Temple's bound as a function of the coupling for a quadratic-plus-quartic potential on the line

A particle on the line has H = −d²/dx² + V with V = x² + gP and P = x⁴ (ħ²/2m = 1). E₀ is its lowest energy. Enclose E₀ by explicit functions of a small g ≥ 0.

Bounds are rounded outwards (lower ones down, upper ones up). Percentage gaps come from the rounded numbers as printed.

The ground state has no node, so work among even states. By symmetry all formulas are written for x > 0.

At g = 0, φ = e^(−x²/2) has energy 1 and the next level is 5. As P ≥ 0, the next level stays at or above 5. Averaging over the normalized φ², ⟨xⁿ⁺²⟩/⟨xⁿ⟩ = (n + 1)/2, so ⟨x²⟩ = 1/2, ⟨x⁴⟩ = 3/4, ⟨x⁶⟩ = 15/8, ⟨x⁸⟩ = 105/16, ⟨x¹⁰⟩ = 945/32, ⟨x¹²⟩ = 10395/64, ⟨x¹⁴⟩ = 135135/128 and ⟨x¹⁶⟩ = 2027025/256. Then
  ⟨P⟩ = ⟨x⁴⟩ = 3/4
  ⟨P²⟩ = ⟨x⁸⟩ = 105/16
so for g < 16/3, Temple's inequality puts E₀ between η = 1 + 3g/4 and η − 6g²/(4 − 3g/4).

The state ψ = (1 + gh)φ with h = −x⁴/8 − 3x²/8 + 9/32 has ⟨h⟩ = 0 and cancels the first order, leaving (H − η)ψ = g²Rφ with R = (P − 3/4)h = −x⁸/8 − 3x⁶/8 + 3x⁴/8 + 9x²/32 − 27/128. Here
  ⟨h²⟩ = ⟨x⁸/64 + 3x⁶/32 + 9x⁴/128 − 27x²/128 + 81/1024⟩ = 105/1024 + 45/256 + 27/512 − 27/256 + 81/1024 = 39/128
  ⟨R⟩ = ⟨−x⁸/8 − 3x⁶/8 + 3x⁴/8 + 9x²/32 − 27/128⟩ = −105/128 − 45/64 + 9/32 + 9/64 − 27/128 = −21/16
  ⟨hR⟩ = ⟨x¹²/64 + 3x¹⁰/32 + 15x⁸/256 − 9x⁶/32 + 27x⁴/1024 + 81x²/512 − 243/4096⟩ = 10395/4096 + 2835/1024 + 1575/4096 − 135/256 + 81/4096 + 81/1024 − 243/4096 = 333/64
  ⟨R²⟩ = ⟨x¹⁶/64 + 3x¹⁴/32 + 3x¹²/64 − 45x¹⁰/128 − 9x⁸/512 + 189x⁶/512 − 81x⁴/1024 − 243x²/2048 + 729/16384⟩ = 2027025/16384 + 405405/4096 + 31185/4096 − 42525/4096 − 945/8192 + 2835/4096 − 243/4096 − 243/4096 + 729/16384 = 28215/128
So the squared norm is N = 1 + 39g²/128, and the form of H − η is q = 333g³/64 − 21g²/16. With Δ = 4 − 3g/4, Temple's inequality reads (Δq − g⁴⟨R²⟩)/(ΔN − q) ≤ E₀ − η ≤ q/N while ΔN > q, that is
  (−21g²/4 + 1395g³/64 − 57429g⁴/256)/(4 − 3g/4 + 81g²/32 − 2781g³/512) ≤ E₀ − η ≤ (333g³/64 − 21g²/16)/(1 + 39g²/128)
Both sides start with the second-order term −21g²/16.

The earlier formula gives the better lower bound at g = 1/7. At three couplings, the best bounds on E₀ and their gap as a share of the second-order term are
g | lower | upper | numerical (uncertified) | size of that term | gap
1/33 | 1.021620 | 1.021668 | 1.021646 | 0.00121 | 4.0%
1/13 | 1.05035 | 1.05231 | 1.05160 | 0.00777 | 25%
1/7 | 1.0756 | 1.0956 | 1.0891 | 0.0268 | 75%